Weighted cluster bounds for the Hubbard model on a chain with triangles and four sites per cell at n = 1

Spin-½ electrons move on an infinite one-dimensional lattice with sites A, B, C and D in each cell. Each cell's bonds, with the far end's cell offset in brackets, are of three types:
  α: A–C, A–D, C–A(1), D–A(1)
  β: B–C, B–D
  γ: C–D
Coordination numbers are 4 for A, C and D, and 2 for B.

  H = −Σ_bonds t T_ij + Σ_sites U d_i,

with T_ij = Σ_σ (c†_iσ c_jσ + h.c.), n_i = n_i↑ + n_i↓ and d_i = n_i↑ n_i↓. Here t = 1 and U = 6. There is n = 1 electron per site, and e is the ground-state energy per site. How well do clusters of 2 to 8 sites, and stars, bound e from below?

Bounds are rounded outwards (lower ones down, upper ones up), and levels are rounded down unless marked “about”. Unless stated otherwise, gaps and percentages come from the printed numbers.

Single bonds. Sharing each site's terms equally among its bonds writes H − μ Σ n_i, with μ = 3, as a sum of two-site operators h.
  α, 4 per cell (1 = A, 2 = C): h = −T_12 + 1.5(d_1 + d_2) − 0.75(n_1 + n_2). With N = 0 to 4 electrons the lowest levels are 0, −1.75, −0.75 − 0.25√73 ≥ −2.8861, −1.75 and 0.
  β, 2 per cell (1 = B, 2 = C): h = −T_12 + 3 d_1 + 1.5 d_2 − 1.5 n_1 − 0.75 n_2. The levels are 0, −1.125 − 0.125√73 ≥ −2.1931, −1.125 − 0.125√337 ≥ −3.4197, −1.125 − 0.125√73 ≥ −2.1931 and 0.
  γ, 1 per cell (1 = C, 2 = D): the same h as α.
A cell has ⟨Σ n_i⟩ = 4, so e ≥ [4 × (−2.8861) + 2 × (−3.4197) − 2.8861 + 3 × 4]/4 ≥ −2.3175.

Stars. Give each site its own terms, with μ = 3, and half of each of its bonds. Its neighbours then enter through a single orbital 2, with hopping ½√(Σt²).
  A: Σt² = 4 × 1², so h = −T_12 + 6 d_1 − 3 n_1, with lowest levels 0, −1.5 − 0.5√13 ≥ −3.3028, −4, −1.5 − 0.5√13 ≥ −3.3028 and 0 for N = 0 to 4.
  B: Σt² = 2 × 1², so h = −√0.5 T_12 + 6 d_1 − 3 n_1, with lowest levels 0, −1.5 − 0.5√11 ≥ −3.1584, −1.5 − 0.5√17 ≥ −3.5616, −1.5 − 0.5√11 ≥ −3.1584 and 0 for N = 0 to 4.
  C and D: Σt² = 4 × 1², so h = −T_12 + 6 d_1 − 3 n_1, with lowest levels 0, −1.5 − 0.5√13 ≥ −3.3028, −4, −1.5 − 0.5√13 ≥ −3.3028 and 0 for N = 0 to 4.
So e ≥ [−4.0000 − 3.5616 + 2 × (−4.0000) + 3 × 4]/4 = −0.8904.

Upper bounds come from trial states. Uncorrelated sites, filled at random so as to minimize just the on-site terms, have energy 0. A Hartree–Fock state (local spins up to 0.45, hardly any net spin) gives e ≤ −0.4556. Matrix-product states of bond dimension 16, 40 and 100 give e ≤ −0.5166, −0.5190 and −0.5194. A gap is the distance from a lower bound to −0.5194, relative to the energy 0.5194 gained over the uncorrelated sites.

Anderson's clusters. Averaging a ground state over the lattice's symmetries keeps its energy and gives equivalent terms equal means. The equivalent sites are C ~ D. So if a cluster operator h has the same total coefficient, for each type of term, as one cell of H − μ Σ n_i, then 4e − 4μ = ⟨h⟩, which is at least the lowest level λ of h over all sectors of particle number and Sᶻ. Each bound has its own best μ, and a cluster's means refer to a mixture of the lowest states of h with the right density. Several clusters (I, II, …) may share h, and then their λ add. In equal sharing, each of them counts once for every symmetric copy that it has per cell. The table gives the lower bound on e when each total is shared equally, and when the shares are optimized. Sites are named by position, so B1 is site B of cell 1.
row | sites | shape | bonds | largest sector | equal weights | optimized | gap | seconds
(a) | B0 C0 D0; A0 C0 D0 | triangle; triangle | 2β 1γ; 2α 1γ | 9 | −1.1529 | −1.1460 | 121% | 0.1
(b) | A0 B0 C0 D0 | two triangles | 2α 2β 1γ | 36 | −0.8731 | −0.8731 | 68% | <0.1
(c) | A0 B0 C0 D0 A1 | three triangles | 4α 2β 1γ | 100 | −0.6144 | −0.6144 | 18% | <0.1
(d) | B0 C0 D0 A1 C1 D1 | three triangles | 4α 2β 2γ | 400 | −0.7145 | −0.6710 | 29% | 0.3
(e) | A0 B0 C0 D0 A1 C1 | three triangles, one dangling site | 5α 2β 1γ | 400 | −0.6858 | −0.5928 | 14% | 0.5
(f) | B0 C0 D0 A1 B1 C1 D1 | four triangles | 4α 4β 2γ | 1225 | −0.6495 | −0.6495 | 25% | 0.4
(g) | A0 B0 C0 D0 A1 C1 D1 | four triangles | 6α 2β 2γ | 1225 | −0.6736 | −0.5681 | 9.4% | 1
(h) | A0 B0 C0 D0 A1 B1 C1 D1 | five triangles | 6α 4β 2γ | 4900 | −0.6271 | −0.5615 | 8.1% | 4
With equal weights (d), (e), (f), (g) and (h) each lose to some smaller cluster. Optimized, (e) with 6 sites beats every equal-weight row.

Number the sites as listed, from 1. Row (a) has bonds β 12 13, γ 23 in I and α 12 13, γ 23 in II. Its optimized weights, at μ = 4, round to
  h on I = −2(T_12 + T_13)/2 − 0.31 T_23 + 6 d_1 + 2.54(d_2 + d_3)/2 − 4 n_1 − 2.65(n_2 + n_3)/2.
  h on II = −4(T_12 + T_13)/2 − 0.69 T_23 + 6 d_1 + 9.46(d_2 + d_3)/2 − 4 n_1 − 5.35(n_2 + n_3)/2.
With 0, 1, 2, … electrons the lowest levels are about 0.00, −4.66, −7.27, −8.050, −8.037, −7.42, −4.76 on I; 0.00, −6.53, −11.49, −12.534, −10.90, −7.77, −3.24 on II. The proved minima give e ≥ [−8.0500 − 12.5339 + 4 × 4]/4 ≥ −1.1460.

Row (d) has bonds α 24 34 45 46, β 12 13, γ 23 56. Its optimized weights, at μ = 3.17, round to
  h = −2.69(T_24 + T_34)/2 − 1.31(T_45 + T_46)/2 − 2(T_12 + T_13)/2 − 0.9 T_23 − 0.1 T_56 + 6 d_4 + 6 d_1 + 11.04(d_2 + d_3)/2 + 0.96(d_5 + d_6)/2 − 3.17 n_4 − 3.17 n_1 − 5.3(n_2 + n_3)/2 − 1.04(n_5 + n_6)/2.
The levels are about 0.00, −5.79, −10.70, −13.22, −14.40, −15.00, −15.364, −15.365, −15.316, −13.45, −10.41, −6.24, −1.36. The proved minimum gives e ≥ [−15.3647 + 3.17 × 4]/4 ≥ −0.6712. A separate certificate, not shown, has less rounded coefficients, and its own minimum over all particle numbers gives −0.6710.

Row (e) has bonds α 13 14 35 45 56, β 23 24, γ 34. Its optimized weights, at μ = 2.42, round to
  h = −1.57(T_13 + T_14)/2 − 2.16(T_35 + T_45)/2 − 0.27 T_56 − 2(T_23 + T_24)/2 − T_34 + 1.06 d_1 + 4.94 d_5 + 6 d_2 + 12.12(d_3 + d_4)/2 − 0.12 d_6 − 0.39 n_1 − 2.03 n_5 − 2.42 n_2 − 4.9(n_3 + n_4)/2 + 0.06 n_6.
The levels are about 0.00, −5.18, −9.45, −11.20, −11.91, −12.052, −12.051, −12.043, −11.32, −8.92, −5.23, −0.53, 4.64. The proved minimum gives e ≥ [−12.0522 + 2.42 × 4]/4 ≥ −0.5931. A separate certificate with less rounded coefficients gives −0.5928.

Row (h) has bonds α 13 14 35 45 57 58, β 23 24 67 68, γ 34 78. In its certificate, at μ = 2.7, h is the sum over rows of the coefficient times the average of the operators.
operators | equal share | mean at equal shares (uncertified) | optimized coefficient, rounded
T_ij on α bonds, total −4:
  T_13, T_14 | 1/3 | 0.78 | −1.17
  T_35, T_45 | 1/3 | 0.56 | −2.03
  T_57, T_58 | 1/3 | 0.78 | −0.8
T_ij on β bonds, total −2:
  T_23, T_24 | 1/2 | 0.56 | −1.7
  T_67, T_68 | 1/2 | 0.65 | −0.3
T_ij on γ bonds, total −1:
  T_34 | 1/2 | 0.06 | −0.98
  T_78 | 1/2 | 0.05 | −0.02
d_i on A, total 6:
  d_1 | 1/2 | 0.05 | 0.22
  d_5 | 1/2 | 0.09 | 5.78
d_i on B, total 6:
  d_2 | 1/2 | 0.03 | 4.56
  d_6 | 1/2 | 0.04 | 1.44
d_i on C and D, total 12:
  d_3, d_4 | 1/2 | 0.09 | 11.58
  d_7, d_8 | 1/2 | 0.07 | 0.42
n_i on A, total −2.7:
  n_1 | 1/2 | 0.97 | −0.16
  n_5 | 1/2 | 0.96 | −2.54
n_i on B, total −2.7:
  n_2 | 1/2 | 0.98 | −2.01
  n_6 | 1/2 | 0.98 | −0.69
n_i on C and D, total −5.4:
  n_3, n_4 | 1/2 | 1.03 | −5
  n_7, n_8 | 1/2 | 1.03 | −0.4
The levels are about 0.00, −4.98, −9.07, −10.89, −11.77, −12.46, −12.84, −12.99, −13.046, −13.033, −12.91, −12.67, −11.86, −9.82, −6.53, −2.26, 2.40. The proved minimum gives e ≥ [−13.0459 + 2.7 × 4]/4 ≥ −0.5615. Equal weights let ⟨T_57⟩ exceed ⟨T_35⟩ by 0.22, and the optimum brings both to about 0.64.

Reweighting (h) gains 0.0656, or 61% of its gap at equal weights. By the unrounded bounds of separate runs, reweighting only T_ij gives 13% of that gain, only d_i gives 4% and only n_i gives under 1%. Reweighting all but T_ij gives 30%, all but d_i gives 14% and all but n_i gives 41%.

The gap 0.0421 of (h) splits among the terms of H by the difference of their uncertified means:
term | coefficient per site | mean in the bound | in the best trial state | part of the gap
T_ij on α bonds | −1 | 0.6370 | 0.5431 | 0.0939
T_ij on β bonds | −0.5 | 0.6042 | 0.6522 | −0.0240
T_ij on γ bonds | −0.25 | 0.0576 | 0.0531 | 0.0011
d_i on A | 1.5 | 0.0648 | 0.0580 | −0.0102
d_i on B | 1.5 | 0.0334 | 0.0364 | 0.0045
d_i on C and D | 3 | 0.0816 | 0.0738 | −0.0234
These approximate parts add up to 0.0419.

Result: −0.5615 ≤ e ≤ −0.5194, a gap of 8.1%. The lower bound comes from row (h), as worked above. The best mean-field energy found, −0.4556, is too high by 0.0638 to 0.1059.